²⁶Ne in the d5/2–s1/2–d3/2 shell model with a contact force

²⁶Ne is modelled as two protons and eight neutrons outside an inert ¹⁶O core, in the finite basis of the orbits 0d5/2, 1s1/2 and 0d3/2 at ε = 0, 0.9 and 5.1 MeV. They interact only through the contact force −C b³ δ(r₁ − r₂), for oscillator orbitals of length b, with C = 40 MeV for pairs of isospin 0 and 50 MeV for isospin 1. Bound the ground-state energy E, the lowest of 4,206 levels.

Bounds are rounded outwards (lower ones down, upper ones up). Gaps come from the printed numbers, and each set of other percentages is rounded to sum to 100%, counting any unlisted rest.

Diagonal elements of the interaction V, in MeV:
d5/2–d5/2, J = 0…5: −2.50, −1.09, −0.57, −0.61, −0.24, −0.95
d5/2–s1/2, J = 2, 3: −0.32, −0.79 (T = 0) and −0.60, 0 (T = 1)
d5/2–d3/2, J = 1…4: −2.40, −0.95, −0.50, −0.95 (T = 0) and 0, −0.29, 0, −0.95 (T = 1)
s1/2–s1/2, J = 0, 1: −2.03, −1.63
s1/2–d3/2, J = 1, 2: −0.79, −0.48 (T = 0) and 0, −0.40 (T = 1)
d3/2–d3/2, J = 0…3: −1.67, −0.80, −0.33, −0.80
Between J = 0 pairs in d5/2, s1/2, d3/2, V ≈ [−2.50, −0.86, −2.04; −0.86, −2.03, −0.70; −2.04, −0.70, −1.67].

Average over all determinants of protons (d5/2)², neutrons (d5/2)⁶ (s1/2)². Pair counts times means of the unrounded V, isospin 0 then 1, are 7·(−0.857) + 21·(−0.500) for d5/2–d5/2, 2·(−0.595) + 14·(−0.248) for d5/2–s1/2 and 1·(−2.034) for s1/2–s1/2. With Σε = 1.8, this centroid gives E ≤ −21.39.

H is the sum over 45 pairs of V + (ε₁ + ε₂)/9, whose lowest eigenvalues, with their (J, T), are at least −4.279 (0, 1), −3.324 (1, 0), −1.522 (2, 1) and −1.346 (0, 1). So E ≥ 45·(−4.279) ≥ −192.56. By Yang's bound one pair state holds at most 10·16/(2·24) = 10/3 pairs, so filling the multiplets gives E ≥ 10·(−4.279) + 10·(−3.324) + 25·(−1.522) ≥ −114.08.

Minimizing ⟨H⟩ over two-body density matrices that obey necessary conditions gives a lower bound. Coupled to good angular momentum, the matrix has 63 entries, with ⟨T²⟩ ≥ 12. D, Q and G require ⟨O†O⟩ ≥ 0 for O = aa, a†a† and a†a, and T1 and T2 require ⟨O†O + OO†⟩ ≥ 0 for a†a†a† and a†a†a, in blocks labelled by the rank and isospin of O. Where a row's optimum clearly violates a block not yet imposed, one is named. The last row gives up isospin averaging, to fix exactly Z = 2 valence protons.
conditions | blocks, largest size | E ≥ | gap | violated eigenvalue | time
D | 10, 5 | −192.55 | 3764% | G(1, 0): −3.9 | 40 ms
DQ | 20, 5 | −192.55 | 3764% | G(1, 0): −3.9 | 80 ms
DG | 22, 8 | −32.42 | 149% | Q(3, 0): −0.16 | 80 ms
DQG | 32, 8 | −31.07 | 119% | T2(5/2, 1/2): −0.19 | 0.1 s
+T1 | 45, 22 | −29.22 | 77% | T2(5/2, 1/2): −0.081 | 0.2 s
+T2 | 60, 66 | −27.57 | 40% | – | 1 s
+sharp Z | 64, 130 | −25.96 | 3.2% | – | 19 s
From above, Hartree–Fock (0.1 s) gives −22.91 and diagonalization (4,206 states, 0.2 s) gives −25.82. So −25.96 ≤ E ≤ −25.82 MeV, with the lower bound from the +sharp Z row, whose own certificate isn't printed. Gaps to that upper bound are shares of 4.43 MeV, the trial state's gain below the centroid.

In the trial state, the DQG certificate's squares make up its gap of 5.25 MeV (G 68%, D 23%, Q 9%). Of its 12 G blocks, these matter most. Listed, from unrounded values, are the lowest eigenvalue at the DQ optimum, the MeV lost if the block is dropped, its squares' value in the trial state, and the main transitions in its leading square.
block | eigenvalue | loss | value | transitions
(1, 0) | −3.91 | 19 | 0.31 | 56% d3/2→d5/2, 19% d3/2→d3/2, 10% d5/2→d3/2
(3, 0) | −3.91 | 7.2 | 0.26 | 57% d3/2→d5/2, 27% d3/2→d3/2, 9% d5/2→d5/2
(2, 0) | −3.63 | 3.1 | 0.35 | 53% d3/2→s1/2, 25% s1/2→d5/2, 7% d3/2→d5/2
(1, 1) | −0.98 | 1.4 | 2.54 | 49% d3/2→d5/2, 17% s1/2→s1/2, 16% d5/2→d5/2
(2, 1) | −0.91 | 0.013 | 0.09 | 37% d3/2→s1/2, 29% d3/2→d5/2, 13% s1/2→d5/2

The orbits' occupations (uncertified), and the number of pairs in the fullest J = 0 isotriplet, with I the total spin:
optimum | d5/2 | s1/2 | d3/2 | pairs | ⟨I²⟩
DQ | 5.87 | 1.69 | 2.44 | 45.00 | −494.1
DQG | 6.62 | 2.07 | 1.31 | 2.06 | 0.006
+T1 | 6.66 | 2.10 | 1.24 | 2.45 | 0.02
+T2 | 7.35 | 2.03 | 0.62 | 2.14 | 1.1
Hartree–Fock | 6.00 | 4.00 | 0 | 3.00 | 0
diagonalization | 7.29 | 2.36 | 0.35 | 2.29 | 0

The lowest level of each of these spins, with the same H, has these two lower bounds and upper bound:
I | DQG | +T2, proton number fixed exactly | E ≤
0 | −31.07 | −25.96 | −25.82
2 | −30.63 | −25.37 | −23.40
4 | −29.58 | −23.68 | −22.55
6 | −27.90 | −20.87 | −18.34
8 | −25.55 | −16.81 | −16.36
10 | −22.35 | −10.49 | −10.48
Above the I = 0 level, I = 2 lies at 0.45 to 2.56, I = 4 lies at 2.14 to 3.41 and I = 6 lies at 4.95 to 7.62 MeV, and I = 8 and 10 lie above it too.